Twelve impenetrable particles of unequal masses

Point particles of masses 4, 6, 3, 4, 6, 3, 1, 6, 3, 1, 4 and 6 keep that order in a hard box of length 1. H = −Σ(1/mᵢ)∂ᵢ², and ψ vanishes at every contact, so this is a billiard in a 12-simplex. Bound its ground energy E, in units of π².

Bounds are rounded outwards (lower ones down, upper ones up). Percentages come from the printed bounds.

Equal masses m are free fermions with E = 650/m, and adding mass lowers E, so 325/3 ≤ E ≤ 650.

Let s₀, …, s₁₂ be the gaps. Their product φ is positive, and its local energy Hφ/φ, whose minimum is a lower bound (Barta), is 1/(2s₀s₁) + 1/(3s₁s₂) + 2/(3s₂s₃) + 1/(2s₃s₄) + 1/(3s₄s₅) + 2/(3s₅s₆) + 2/(s₆s₇) + 1/(3s₇s₈) + 2/(3s₈s₉) + 2/(s₉s₁₀) + 1/(2s₁₀s₁₁) + 1/(3s₁₁s₁₂). Apply AM–GM with the weights (6, 3, 5, 4, 3, 4, 8, 2, 4, 8, 3, 5)/55. The resulting monomial is least at s = (6, 9, 8, 9, 7, 7, 12, 10, 6, 12, 11, 8, 5)/110, so π²E ≥ 8×55³/(5⁵·6¹²·7¹⁴·8³²·9¹⁸·10¹⁰·11¹¹·12³⁷·15⁵·16⁴·18⁶·24⁶·30⁵)^(1/55), or E ≥ 129.2.

Dropping the kinetic energy of every (k + 1)-th particle turns it into a wall that may stand anywhere. A block between walls costs e/length², and by Hölder the blocks together cost at least (Σ∛e)³. Unequal blocks are triangles and tetrahedra, certified by finite elements. Their e and all cube roots are rounded down.

k | frozen particles | blocks' masses and e | cost
1 | 1, 3, 5, 7, 9, 11 | (6) 1/6; (4) 1/4; (3) 1/3; (6) 1/6; (1) 1; (6) 1/6 | (0.550 + 0.629 + 0.693 + 0.550 + 1 + 0.550)³ ≥ 62.66
1 | 2, 4, 6, 8, 10, 12 | (4) 1/4; (3) 1/3; (6) 1/6; (1) 1; (3) 1/3; (4) 1/4 | (0.629 + 0.693 + 0.550 + 1 + 0.693 + 0.629)³ ≥ 73.77
2 | 1, 4, 7, 10 | (6, 3) 1.214; (6, 3) 1.214; (6, 3) 1.214; (4, 6) 1.031 | (1.066 + 1.066 + 1.066 + 1.010)³ ≥ 74.51
2 | 2, 5, 8, 11 | (4) 1/4; (3, 4) 1.450; (3, 1) 3.111; (3, 1) 3.111; (6) 1/6 | (0.629 + 1.131 + 1.459 + 1.459 + 0.550)³ ≥ 142.8
2 | 3, 6, 9, 12 | (4, 6) 1.031; (4, 6) 1.031; (1, 6) 2.475; (1, 4) 2.812 | (1.010 + 1.010 + 1.352 + 1.411)³ ≥ 109.4
3 | 1, 5, 9 | (6, 3, 4) 3.381; (3, 1, 6) 5.925; (1, 4, 6) 5.678 | (1.500 + 1.809 + 1.784)³ ≥ 132.1
3 | 2, 6, 10 | (4) 1/4; (3, 4, 6) 3.419; (1, 6, 3) 6.416; (4, 6) 1.031 | (0.629 + 1.506 + 1.858 + 1.010)³ ≥ 125.2
3 | 3, 7, 11 | (4, 6) 1.031; (4, 6, 3) 3.506; (6, 3, 1) 6.090; (6) 1/6 | (1.010 + 1.519 + 1.826 + 0.550)³ ≥ 118.0
3 | 4, 8, 12 | (4, 6, 3) 3.506; (6, 3, 1) 6.090; (3, 1, 4) 6.515 | (1.519 + 1.826 + 1.867)³ ≥ 141.5

Each particle moves in k of its k + 1 rows, so E ≥ 62.66 + 73.77 ≥ 136.4, E ≥ (74.51 + 142.8 + 109.4)/2 ≥ 163.3 and E ≥ (132.1 + 125.2 + 118.0 + 141.5)/3 ≥ 172.2. From above, try Πsᵃ, with a power a for each gap.

gap | adjacent Σ1/m | a | Σ(1/m)/(2a − 1) | mean s
s₀ | 1/4 | 1 | 1/4 | 3/48.5 = 0.062
s₁ | 1/4 + 1/6 = 5/12 | 5/4 | 5/18 | 3.5/48.5 = 0.072
s₂ | 1/6 + 1/3 = 1/2 | 5/4 | 1/3 | 3.5/48.5 = 0.072
s₃ | 1/3 + 1/4 = 7/12 | 5/4 | 7/18 | 3.5/48.5 = 0.072
s₄ | 1/4 + 1/6 = 5/12 | 5/4 | 5/18 | 3.5/48.5 = 0.072
s₅ | 1/6 + 1/3 = 1/2 | 5/4 | 1/3 | 3.5/48.5 = 0.072
s₆ | 1/3 + 1 = 4/3 | 7/4 | 8/15 | 4.5/48.5 = 0.093
s₇ | 1 + 1/6 = 7/6 | 7/4 | 7/15 | 4.5/48.5 = 0.093
s₈ | 1/6 + 1/3 = 1/2 | 5/4 | 1/3 | 3.5/48.5 = 0.072
s₉ | 1/3 + 1 = 4/3 | 7/4 | 8/15 | 4.5/48.5 = 0.093
s₁₀ | 1 + 1/4 = 5/4 | 7/4 | 1/2 | 4.5/48.5 = 0.093
s₁₁ | 1/4 + 1/6 = 5/12 | 5/4 | 5/18 | 3.5/48.5 = 0.072
s₁₂ | 1/6 | 1 | 1/6 | 3/48.5 = 0.062

With Σ(2a + 1) = 48.5 and the fourth column's sum, Dirichlet's integral gives π²E ≤ 47.5×46.5×(841/180)/4. A polynomial factor improves on it:

degree | terms | E ≤ | excess over 172.2 | time
0 | 1 | 261.5 | 52% | 9 ms
1 | 13 | 256.9 | 49% | 10 ms
2 | 91 | 236.5 | 37% | 30 ms
3 | 455 | 230.2 | 34% | 0.6 s

So 172.2 ≤ E ≤ 230.2, where the lower bound is that of k = 3. The last trial state has the mean gaps (0.058, 0.068, 0.072, 0.075, 0.068, 0.073, 0.099, 0.096, 0.073, 0.099, 0.098, 0.068, 0.053).